Bosons with frustrated hopping on the honeycomb lattice with second neighbours at fixed chemical potential: moment bootstrap

Each site of the infinite honeycomb lattice with second neighbours (short bonds to first and long bonds to second neighbours) holds any number of bosons, n = b†b. A site has 3 short bonds and 6 long bonds.
H = Σ_short (b_i†b_j + h.c.) + 0.1 Σ_long (b_i†b_j + h.c.) + 8 Σ n_i(n_i − 1) − 16 Σ n_i.
Bound e, the lowest energy per site over all particle numbers.

Bounds and proved ranges are rounded outwards (lower ends down, upper ends up). Gaps come from the rounded bounds.

For a first lower bound, dropping (b_i + b_j)†(b_i + b_j) ≥ 0 from every bond leaves 8n(n − 1) − 19.6n on each site. For n = 0, 1, 2, … this convex function starts 0, −19.6, −23.2, −10.8, 17.6, so e ≥ −23.2.

Trial states give the upper bounds −17.605 from a mean-field product with ⟨n⟩ = 1.56 and |⟨b⟩| = 0.92; −17.742 from a product of clusters of 4 sites.

The bootstrap works with the moments of a large periodic lattice's ground state, which stays a ground state when averaged over the space group, complex conjugation and the global phase. Let 1 be a neighbour of site 0 across a short bond and 2 be a neighbour across a long bond, and average over the choices. Then
e = −16⟨n⟩ + 8⟨b†²b²⟩ + 3⟨b₀†b₁⟩ + 0.6⟨b₀†b₂⟩.
Minimizing this under constraints that the ground state obeys gives a lower bound. For any operators O, the matrix ⟨O†O′⟩ is positive (positivity), and ⟨[H, O]⟩ = 0 (stationarity). As no O can lower the energy, the matrix G(O, O′) = ½⟨O†[H, O′] + O′†[H, O]⟩ is positive too (stability). For example,
G(b, b) = 16⟨n⟩ − 16⟨b†²b²⟩ − 3⟨b₀†b₁⟩ − 0.6⟨b₀†b₂⟩
G(b†, b†) = −16 + 16⟨n⟩ + 16⟨b†²b²⟩ + 3⟨b₀†b₁⟩ + 0.6⟨b₀†b₂⟩
G(n, n) = −3⟨b₀†b₁⟩ − 0.6⟨b₀†b₂⟩
G(b², b²) = 16⟨b†²b²⟩ − 32⟨b†³b³⟩ − 6⟨b₀†²b₀b₁⟩ − 1.2⟨b₀†²b₀b₂⟩
G(b†b², b†b²) = −32⟨b†³b³⟩ − 16⟨b†⁴b⁴⟩ − 6⟨b₀†²b₀b₁⟩ − 1.2⟨b₀†²b₀b₂⟩ − 3⟨b₀†³b₀²b₁⟩ − 0.6⟨b₀†³b₀²b₂⟩
G(b†², b†²) = −32 + 128⟨n⟩ + 176⟨b†²b²⟩ + 32⟨b†³b³⟩ + 12⟨b₀†b₁⟩ + 2.4⟨b₀†b₂⟩ + 6⟨b₀†²b₀b₁⟩ + 1.2⟨b₀†²b₀b₂⟩
G(b, b†b²) = −16⟨b†³b³⟩ − 3⟨b₀†²b₀b₁⟩ − 0.6⟨b₀†²b₀b₂⟩

The first rung is positivity for the operators 1, b₀², b₀³, and b, b† and n on site 0 and its 9 neighbours. Later rungs add stationarity and stability, which grow with the moments in use, and these groups of operators with their adjoints (not counting any that the first rung has):
hops (18 operators): b_i†b_j, n_j on bonds at site 0
cubics (92 operators): b_i, n_i b_i, n_i b_j, b_i†b_j² on the hops' bonds
pairs (37 operators): b_i², b_i b_j there
quartics (55 operators): b_i†²b_i², b_i†²b_i b_j, n_i n_j there
integers: ⟨O†(n₀ − m)(n₀ − m − 1)O′⟩ is positive, for m = 0…3 and O of degree 2 or less
Each dual certificate is checked in interval arithmetic. Its residual is controlled by a priori bounds ⟨b†ᵏbᵏ⟩ ≤ 2.3, 2.8, 2.2, 0.93, … for k = 1, 2, …, which follow from G(bᵏ, bᵏ) ≥ 0.

Each row keeps the earlier constraints. Where there was a choice, the first column shows the gap that each candidate would leave, and the best was taken. Gaps to −17.742 are relative to the size of the best trial state's hopping energy, which is 2.16.
gap if added | added | moments | largest matrix | e ≥ | gap | seconds (other candidates excluded)
– | first rung | 15 | 11 | −21.781 | 187% | 0.03
– | stationarity and stability | 27 | 11 | −21.781 | 187% | 0.02
hops 53%, cubics 85%, pairs 187%, quartics 84%, integers 141% | hops | 261 | 29 | −18.883 | 53% | 0.2
cubics 51%, pairs 52%, quartics 23%, integers 53%* | quartics | 726 | 84 | −18.232 | 23% | 2
cubics 22%, pairs 23%, integers 19% | integers | 726 | 84 | −18.147 | 19% | 2
cubics 18%, pairs 19% | cubics | 2051 | 84 | −18.124 | 18% | 20
– | pairs | 2051 | 84 | −18.123 | 18% | 22
The last rung has 117 stationarity equations. Its gap is 51%* without quartics, 45% without stability, 23% without hops, 22% without integers, 19% without cubics and still 18% without stationarity or without pairs. An asterisk means that the solver stalled short of the optimum, and the entry is the best that was certified with those constraints or some of them.

Some optimal moments of the first and last rungs follow. They are uncertified, and quantities at an optimum use their unrounded values. Extremizing a moment on the last rung, with the energy held below the best trial state's, proves a range for it. A dash marks a first-rung moment that isn't in e, or a range that wasn't calculated.
moment | first rung | last rung | proved range
⟨n⟩ | 1.65 | 1.60 | 1.34 to 1.85
⟨b†²b²⟩ | 1.07 | 1.25 | 0.70 to 1.75
⟨b₀†b₁⟩ | −1.65 | −0.96 | −1.09 to −0.58
⟨b₀†b₂⟩ | 1.650 | 0.732 | –
⟨n₀n₁⟩ | – | 2.483 | –
⟨b†³b³⟩ | – | 0.112 | –
At the last optimum, G(b, b†b²)² ≤ G(b, b) G(b†b², b†b²) reads 0.986² ≤ 8.13 × 1.97. The density is strictly between 1 and 2, which excludes a Mott insulator of integer filling. In all, −18.123 ≤ e ≤ −17.742. Fitted to the last rung's moments, the operator A ≈ b₀ + 3.65n₀b₀ + 3.2 Σ_short b_j − 0.11 Σ_long b_j − 1.14n₀ Σ_short b_j + 0.068n₀ Σ_long b_j + 0.18 Σ_short n_j b_j + 0.019 Σ_long n_j b_j has ⟨A†A⟩ = 0.0017 before rounding, against 1.6 for its first term alone, so its square is a nearly tight constraint.

With stationarity, stability, hops, quartics and integers added, at other chemical potentials:
coefficient of Σ n | e ≥ | trial state's e | ⟨n⟩
−8 | −8.36 | −8.17 | 0.96 to 1.08
−12 | −12.54 | −12.27 | 0.98 to 1.42
−20 | −25.30 | −24.73 | 1.64 to 2.09
−24 | −33.22 | −32.63 | 1.84 to 2.28